A lower bound from overlapping impurity models for a C₁₂H₁₂ cation with one pentagon in the Hubbard model

The neutral parent is C₁₂H₁₂, with the SMILES C=CC=CC=C1C(=C)C=CC1=C. Its 12 carbons, numbered in that order, have one π orbital each, and the 12 bonds are 1–2–…–8, 9–10–11–12, 6–11 and 7–9. The Hamiltonian is H = −t Σ hᵢⱼ + U Σ nᵢ↑nᵢ↓, where hᵢⱼ = Σσ (c†ᵢσ cⱼσ + h.c.) hops along a bond. Here t = 1 and U = 1, so energies are in units of t.

We bound E₀, the lowest energy of this finite lattice model with 11 π electrons, by writing H as small impurity models plus free electrons.

Bounds are rounded outwards (lower ones down, upper ones up). Gaps and their percentages come from the printed numbers.

The Hückel levels are −2.324, −1.739, −1.247, −1.189, −0.679, −0.258, 0.315, 0.445, 1.044, 1.685, 1.802 and 2.145, so 11 free electrons leave an open shell, with one in the orbital at −0.258. The best determinant found gives −12.120 and a Lanczos vector of spin 1/2 over 731,808 determinants gives E₀ ≤ −12.329. The difference, 0.209, serves as the correlation energy.

Let P be the spin-summed density matrix of free electrons at a temperature τ. For τ = 0.2, the best of seven tried for single atoms, the chemical potential is −0.24 and the occupations, each rounded from its full value, are over 1.99 (×2), 1.99, 1.98, 1.80, 1.05, 0.12, 0.06 and under 0.01 (×4). In P, atom i is tied to just one other orbital, its bath fᵢ ∝ Σ Pᵢⱼcⱼ over j ≠ i. Since n↑n↓ = 0.5(n − 1)² + 0.5(n − 1), we take from H, for each atom, the two-orbital piece 0.5(nᵢ − 1)² − vΣσ(c†ᵢσfᵢσ + h.c.) + a(nᵢ − 1) + b(Σσ f†ᵢσfᵢσ − 1), with fᵢ normalized. What remains has no interaction, and the lowest energies of all the parts add up to a lower bound, although the fᵢ overlap. A piece's lowest energy is taken over all electron numbers. Below, fᵢ is row i of 100P, rounded and without its smallest entries, for the first of the equivalent atoms; v, a and b are tuned; and the slack is the piece's mean in the symmetry-averaged trial state less its bound.

atoms | fᵢ ∝ | v | a | b | energy ≥ | slack
1 | 79c₂ − 24c₄ + 13c₃ − 10c₅ + 10c₆ − 5c₉ − 5c₁₀ + 4c₇ + 4c₁₁ | 0.19 | 0.31 | 0.13 | −0.2184 | 0.052
2 | 79c₁ + 55c₃ − 14c₅ + 4c₈ + 4c₁₂ + 3c₄ − 3c₆ + 3c₇ + 3c₁₁ | 0.52 | 0.21 | 0.15 | −0.8207 | 0.018
3 | 65c₄ + 55c₂ − 18c₆ + 13c₁ + 10c₅ + 7c₉ + 7c₁₀ + 6c₈ + 6c₁₂ − 4c₇ − 4c₁₁ | 0.23 | 0.28 | 0.13 | −0.2813 | 0.055
4 | 65c₃ + 61c₅ − 24c₁ − 9c₇ − 9c₁₁ − 8c₈ − 8c₁₂ + 5c₆ + 4c₉ + 4c₁₀ + 3c₂ | 0.33 | 0.25 | 0.16 | −0.4586 | 0.034
5 | 61c₄ + 61c₆ − 15c₈ − 15c₁₂ − 14c₂ − 12c₉ − 12c₁₀ − 10c₁ + 10c₃ + 5c₇ + 5c₁₁ | 0.28 | 0.26 | 0.12 | −0.3701 | 0.046
6 | 61c₅ + 43c₇ + 43c₁₁ − 18c₃ + 13c₈ + 13c₁₂ − 11c₉ − 11c₁₀ + 10c₁ + 5c₄ − 3c₂ | 0.27 | 0.2 | 0.09 | −0.3493 | 0.055
7, 11 | 72c₈ + 47c₉ + 43c₆ − 13c₁₂ − 9c₄ − 8c₁₁ + 5c₅ + 4c₁ − 4c₃ + 3c₂ | 0.55 | 0.06 | 0 | −0.8791 | 0.023
8, 12 | 72c₇ − 25c₁₀ − 15c₅ + 13c₆ − 13c₁₁ + 11c₉ − 8c₄ + 6c₃ + 4c₂ + 4c₁₂ | 0.18 | 0.37 | 0.12 | −0.2142 | 0.056
9, 10 | 74c₁₀ + 47c₇ − 25c₁₂ − 12c₅ − 11c₆ + 11c₈ + 7c₃ − 5c₁ + 4c₄ | 0.34 | 0.24 | 0.18 | −0.4758 | 0.029

The 12 pieces add up to at least −5.6366. H's one-body matrix less theirs has eigenvalues e = −1.7961, −1.4112, −0.8677, −0.6960, −0.4852, −0.4829, −0.4825, −0.4783, −0.0034, 0.6246, 0.7050 and 1.1437, and the remainder is Σ e(n − 1) over those orbitals, plus (U/2)(11 − 12) = −0.5. With 11 electrons Σ e(n − 1) is at least −6.766, so E₀ ≥ −0.5 − 6.766 − 5.6366 = −12.9026. The 12 pieces' slacks add up to 0.476, which is 83% of the 0.5736 between this and the upper bound.

With P unrounded, τ sets how far the baths reach. A piece can also be a bond with its baths (orthogonalized to it and each other), any one-body terms and tuned shares of U. Each bound is found and verified in about 0.2 s for atoms and 0.9 s for bonds, and gaps are shares of the correlation energy.

τ | neighbours' share of Σ Pᵢⱼ², i ≠ j | E₀ ≥ from 12 atoms | gap | E₀ ≥ from 12 bonds | gap
0.1 | 87% | −12.899 | 273% | −12.560 | 111%
0.2 | 89% | −12.889 | 268% | −12.541 | 101%
0.3 | 92% | −12.911 | 278% | −12.530 | 96%
0.5 | 96% | −13.006 | 324% | −12.538 | 100%
0.7 | 98% | −13.092 | 365% | −12.569 | 115%
1 | 99% | −13.176 | 405% | −12.604 | 132%
2 | 99.9% | −13.265 | 448% | −12.641 | 149%

At τ = 0.3, the 15 connected triples with their baths (up to six orbitals, 33 s) give E₀ ≥ −12.418, a gap of 43%. Without baths, the bounds and gaps are −14.615 (1094%) for atoms, −13.761 (685%) for bonds, −13.176 (405%) for triples and −12.744 (199%) for connected sets of four. At best, −12.418 ≤ E₀ ≤ −12.329. At other U, the best of those temperatures give:

U | best determinant | E₀ ≤ | τ | E₀ ≥ from atoms | gap | τ | E₀ ≥ from bonds | gap
0.5 | −13.362 | −13.415 | 0.1 | −13.695 | 528% | 0.2 | −13.497 | 155%
2 | −9.706 | −10.488 | 0.5 | −11.673 | 152% | 0.7 | −10.905 | 53%
4 | −6.326 | −7.949 | 1 | −9.968 | 124% | 1 | −8.734 | 48%
8 | −3.978 | −5.544 | 2 | −8.323 | 177% | 1 | −6.777 | 79%